Lower bounds from spin-reflection positivity for a C₁₂H₁₀ hydrocarbon with one square and one hexagon in the Hubbard model

The molecule is C₁₂H₁₀, with the SMILES C=C1C(=C)C2=C1C(=C)C=CC2=C. Its 12 carbons, numbered in that order, have one π orbital each, and the 13 bonds are 1–2–3–4, 5–6–7–8, 9–10–11–12, 2–6, 3–5, 5–11 and 7–9. The Hamiltonian is H = −t Σ hᵢⱼ + U Σ nᵢ↑nᵢ↓, where hᵢⱼ = Σσ (c†ᵢσ cⱼσ + h.c.) hops along a bond. Here t = 1 and U = 4, so energies are in units of t.

E(M) is the lowest energy of this finite lattice model with 12 π electrons and Sᶻ = M, that is, with total spin at least M. We certify these energies and the spin gap.

Bounds are rounded outwards (lower ones down, upper ones up), unless marked ≈. Differences and percentages come from the printed numbers, and errors marked < are rounded up.

Atoms 1, 3, 6, 8, 9 and 11 form one sublattice, against six in the other, and we start from half the difference, M = 0. Exchange particles and holes for the down spins, with a sign on one sublattice. A state becomes a 924×924 matrix W, indexed by the occupations a of six up electrons and b of six down holes. H acts as L(W) = TW + WT + D∘W, where T is the spinless hopping, ∘ multiplies entries, and D(a, b) = 24 − 4a·b. The cross term is minus a Gram matrix.

Replacing a Hermitian W by |W| can't raise that term and changes no other, so some lowest state has W₀ ⪰ 0 (Lieb). If W ≻ 0 and L(W) ⪰ eW, then E(0) tr(W₀W) = tr(W₀L(W)) ≥ e tr(W₀W). This matrix form of Barta's bound needs only 924×924 factorizations for 853,776 amplitudes. The Hückel levels are ±2.5402, ±1.7395, ±1.5402, ±0.7395, ±0.7265 and ±0.2735. W = 1 has L(W) = 2T, so the lowest six give e ≈ 2×(−7.5594) = −15.1188. The best determinant found gives −5.85037 and a converged Lanczos vector −7.04754. Errors below are measured from the latter, as shares of the correlation energy between the two, 1.19717.

The matrix exp(−βT) is a projected spin-density-wave state, and multiplying its entries by exp(−gD), a Gutzwiller factor, keeps it positive. With tr W² = 1 and δ = 10⁻⁷ added to the diagonal, the largest e and the Rayleigh quotient bracket E(0) (a dash is below −100):

β | g = 0 | g = 0.05 | g = 0.1 | g = 0.2 | g = 0.3
0.3 | [−9.2, −5.3] | [−9.9, −4.9] | [−10.6, −4.3] | [−11.8, −3.2] | [−12.7, −2.2]
0.5 | [−24, −6.13] | [−8.4, −6.10] | [−8.9, −5.7] | [−10.3, −4.6] | [−11.5, −3.4]
0.7 | [−72, −5.9] | [−19, −6.40] | [−7.90, −6.42] | [−9.3, −5.6] | [−10.7, −4.3]
1.5 | [–, −4.5] | [−53, −5.7] | [−21, −6.51] | [−9.6, −6.72] | [−9.6, −5.7]
3 | [–, −3.5] | [−71, −5.0] | [−33, −6.0] | [−18, −6.66] | [−14.1, −6.0]
10 | [–, −3.1] | [–, −4.6] | [–, −5.6] | [–, −6.46] | [−78, −5.9]

The best lower bound here, at β = 0.7 and g = 0.1, errs by 71%, and the best upper bound, at β = 1.5 and g = 0.2, by 27%. Lanczos vectors grown from W = 1 needn't be positive, so δ is tuned for their lower bounds.

steps | least eigenvalue of W | δ | E(0) ≥ | error | E(0) ≤ | error
4 | −0.02 | 0.1 | −10.64 | 300% | −5.913 | 95%
8 | −0.005 | 0.03 | −8.93 | 157% | −6.795 | 21%
12 | −0.003 | 0.03 | −10.48 | 287% | −7.006 | 3.5%
16 | −3×10⁻⁴ | 0.003 | −9.34 | 191% | −7.0430 | 0.38%
24 | −10⁻⁵ | 3×10⁻⁴ | −7.67 | 52% | −7.04750 | 0.0033%
32 | 8×10⁻⁶ | 3×10⁻⁵ | −7.077 | 2.5% | −7.04754 | <0.0009%

After 97 Lanczos steps, W's eigenvalues begin 0.611, 0.395, 0.257, 0.223 and 0.190. With δ = 10⁻⁹ it proves −7.04755 ≤ E(0) ≤ −7.04754, in 11 s. Other sectors go the same way.

M | size of W | free electrons | E(M) ≥ | E(M) ≤ | E(M) − E(M − 1)
0 | 924 | −15.1188 | −7.0476 | −7.0475 | –
1 | 792 | −14.5718 | −6.8166 | −6.8165 | [0.2309, 0.2311]
2 | 495 | −13.1188 | −6.2730 | −6.2729 | [0.5435, 0.5437]
3 | 220 | −11.6398 | −5.5357 | −5.5356 | [0.7372, 0.7374]
4 | 66 | −8.5594 | −4.0561 | −4.0560 | [1.4795, 1.4797]
5 | 12 | −5.0804 | −2.3876 | −2.3875 | [1.6684, 1.6686]
6 | 1 | 0.0000 | 0.0000 | 0.0000 | [2.3875, 2.3876]

So the ground state is a singlet, and the lowest state of higher spin is 0.2309 to 0.2311 above it, against 0.5470 for free electrons.